Order of two Bloch levels at M in a simple cubic lattice with space group P4̄3m

A particle in the infinite continuum has H = −∇² + V, with

V = 0.1 C₁ + 0.2 C₂
C₁ = cos x + cos y + cos z
C₂ = sin x sin y sin z

Lengths are in units of a/2π and energies of (2πħ/a)²/2m, for a cube of side a. Reciprocal vectors G = (h, j, l) have integer entries, and |G|² = h² + j² + l².

At Bloch vector k = (1/2, 1/2, 0), sector A is even under (x, y, z) → (−y, −x, z) and (y, −x, −z). Sector B is even under (y, x, z), and odd under (−x, y, −z). Bound their lowest levels, E_A and E_B, and Δ = E_B − E_A.

Bounds are rounded outwards (lower ones down, upper ones up), and each term in a sum's upper bound is rounded up. Percentages, and bounds on Δ for this V, come from the printed numbers.

Term by term V ≥ −(0.1×3 + 0.2×1) = −0.5, and subdividing the cell proves V ≥ v = −0.301.

Sector A has symmetrized waves of kinetic energy 0.5, 1.5, 1.5, …, of which six are needed.

function | kinetic energy t | mean square
f₁ = cos(x/2) cos(y/2) | 0.5 | 1/4
f₂ = cos(x/2) cos(y/2) cos z | 1.5 | 1/8
f₃ = sin(x/2) sin(y/2) sin z | 1.5 | 1/8
f₄ = cos(3x/2) cos(y/2) + cos(x/2) cos(3y/2) | 2.5 | 1/2
f₅ = sin(3x/2) sin(y/2) sin z + sin(x/2) sin(3y/2) sin z | 3.5 | 1/4
f₆ = sin(3x/2) sin(3y/2) sin z | 5.5 | 1/8

C₁f₁ = f₁ + f₂ + (1/2) f₄
C₂f₁ = (1/4) f₃ + (1/4) f₅ + (1/4) f₆
Vf₁ = 0.1 f₁ + 0.1 f₂ + 0.05 f₃ + 0.05 f₄ + 0.05 f₅ + 0.05 f₆

So f₁ has energy θ = 0.5 + 0.1 = 0.6, and squared couplings (after normalization) w₂ = 0.1²/2 = 0.005, w₃ = 0.05²/2 = 0.00125, w₄ = 0.05²×2 = 0.005, w₅ = 0.05² = 0.0025 and w₆ = 0.05²/2 = 0.00125. Orthogonal to f₁, H ≥ t + v ≥ 1.5 − 0.301 = 1.199. By the Schur complement, any E below 1.199 with Σ w/(t + v − E) ≤ θ − E is a lower bound. At E = 0.585 the sum is 0.00625/0.614 + 0.005/1.614 + 0.0025/2.614 + 0.00125/4.614 ≤ 0.0102 + 0.0031 + 0.0010 + 0.0003 = 0.0146, and θ − E = 0.015, so E_A ≥ 0.585. Temple's inequality, with variance Σw = 0.015 and the second level at least 1.199, gives 0.6 − 0.015/0.599 ≥ 0.574. V averages 0.1 in f₂, so f₁ + u f₂ has energy (0.6 + 0.1 u + 0.8 u²)/(1 + 0.5 u²), and u = −0.1 gives E_A ≤ 0.596.

Sector B starts at t = 0.5, 1.5, 1.5, …, of which six are needed.

function | t | mean square
g₁ = sin(x/2) sin(y/2) | 0.5 | 1/4
g₂ = sin(x/2) sin(y/2) cos z | 1.5 | 1/8
g₃ = cos(x/2) cos(y/2) sin z | 1.5 | 1/8
g₄ = sin(3x/2) sin(y/2) + sin(x/2) sin(3y/2) | 2.5 | 1/2
g₅ = cos(3x/2) cos(y/2) sin z + cos(x/2) cos(3y/2) sin z | 3.5 | 1/4
g₆ = cos(3x/2) cos(3y/2) sin z | 5.5 | 1/8

C₁g₁ = −g₁ + g₂ + (1/2) g₄
C₂g₁ = (1/4) g₃ − (1/4) g₅ + (1/4) g₆
Vg₁ = −0.1 g₁ + 0.1 g₂ + 0.05 g₃ + 0.05 g₄ − 0.05 g₅ + 0.05 g₆

Here θ = 0.5 − 0.1 = 0.4, and w₂ = 0.1²/2 = 0.005, w₃ = 0.05²/2 = 0.00125, w₄ = 0.05²×2 = 0.005, w₅ = 0.05² = 0.0025 and w₆ = 0.05²/2 = 0.00125. E must stay below 1.5 − 0.301 = 1.199. At E = 0.388 the sum is 0.00625/0.811 + 0.005/1.811 + 0.0025/2.811 + 0.00125/4.811 ≤ 0.0078 + 0.0028 + 0.0009 + 0.0003 = 0.0118, and θ − E = 0.012, so E_B ≥ 0.388. Temple's inequality, with variance Σw = 0.015, gives 0.4 − 0.015/0.799 ≥ 0.381. V averages −0.1 in g₂, so g₁ + u g₂ has energy (0.4 + 0.1 u + 0.7 u²)/(1 + 0.5 u²), and u = −0.1 gives E_B ≤ 0.396.

So far −0.208 ≤ Δ ≤ −0.189, which already puts B lower. Now let P project on a sector's n functions of least kinetic energy, listed above or not. Ritz's upper bound ignores the rest. Schur's lower bound keeps the couplings to them, but lowers V to −0.301 among them. Aronszajn's lowers W = V + 0.301 ≥ 0 to WP(PWP)⁻¹PW, and also bounds the second level, which Temple's inequality needs.

sector | n | Ritz (upper) | Schur | Aronszajn | Temple | (upper − best lower)/splitting | time
A | 1 | 0.600 | 0.585 | 0.585 | 0.574 | 7.5% | 4 ms
A | 3 | 0.5935 | 0.5890 | 0.5891 | 0.5825 | 2.2% | 3 ms
A | 9 | 0.58996 | 0.58969 | 0.58969 | 0.58848 | 0.14% | 4 ms
A | 23 | 0.58971241 | 0.58971233 | 0.58971233 | 0.58971152 | 4.0×10⁻⁵% | 4 ms
B | 1 | 0.400 | 0.388 | 0.389 | 0.381 | 5.5% | 4 ms
B | 3 | 0.3940 | 0.3901 | 0.3902 | 0.3852 | 1.9% | 3 ms
B | 9 | 0.39084 | 0.39056 | 0.39056 | 0.38950 | 0.14% | 4 ms
B | 23 | 0.39057671 | 0.39057663 | 0.39057663 | 0.39057597 | 4.0×10⁻⁵% | 4 ms

Hence −0.19913578 ≤ Δ ≤ −0.19913562, and B is lower. Among all the levels at this k (uncertified), E_A is band 4 and E_B is band 1.

First-order perturbation theory gives Δ = −0.2. Second order gives 0.6 − 0.00625/1 − 0.005/2 − 0.0025/3 − 0.00125/5 ≈ 0.590167 for A, which is provably too high, by about 0.23% of |Δ|. For B it gives 0.4 − 0.00625/1 − 0.005/2 − 0.0025/3 − 0.00125/5 ≈ 0.390167, which is provably too low, by about 0.21% of |Δ|.

With λV in place of V, second order predicts Δ ≈ −0.2 λ.

λ | predicted | certified Δ
−1 | 0.200 | [0.199, 0.200]
0.25 | −0.0500 | [−0.0500, −0.0499]
0.5 | −0.100 | [−0.0999, −0.0998]
1 | −0.200 | [−0.200, −0.199]
2 | −0.400 | [−0.393, −0.392]
4 | −0.800 | [−0.729, −0.728]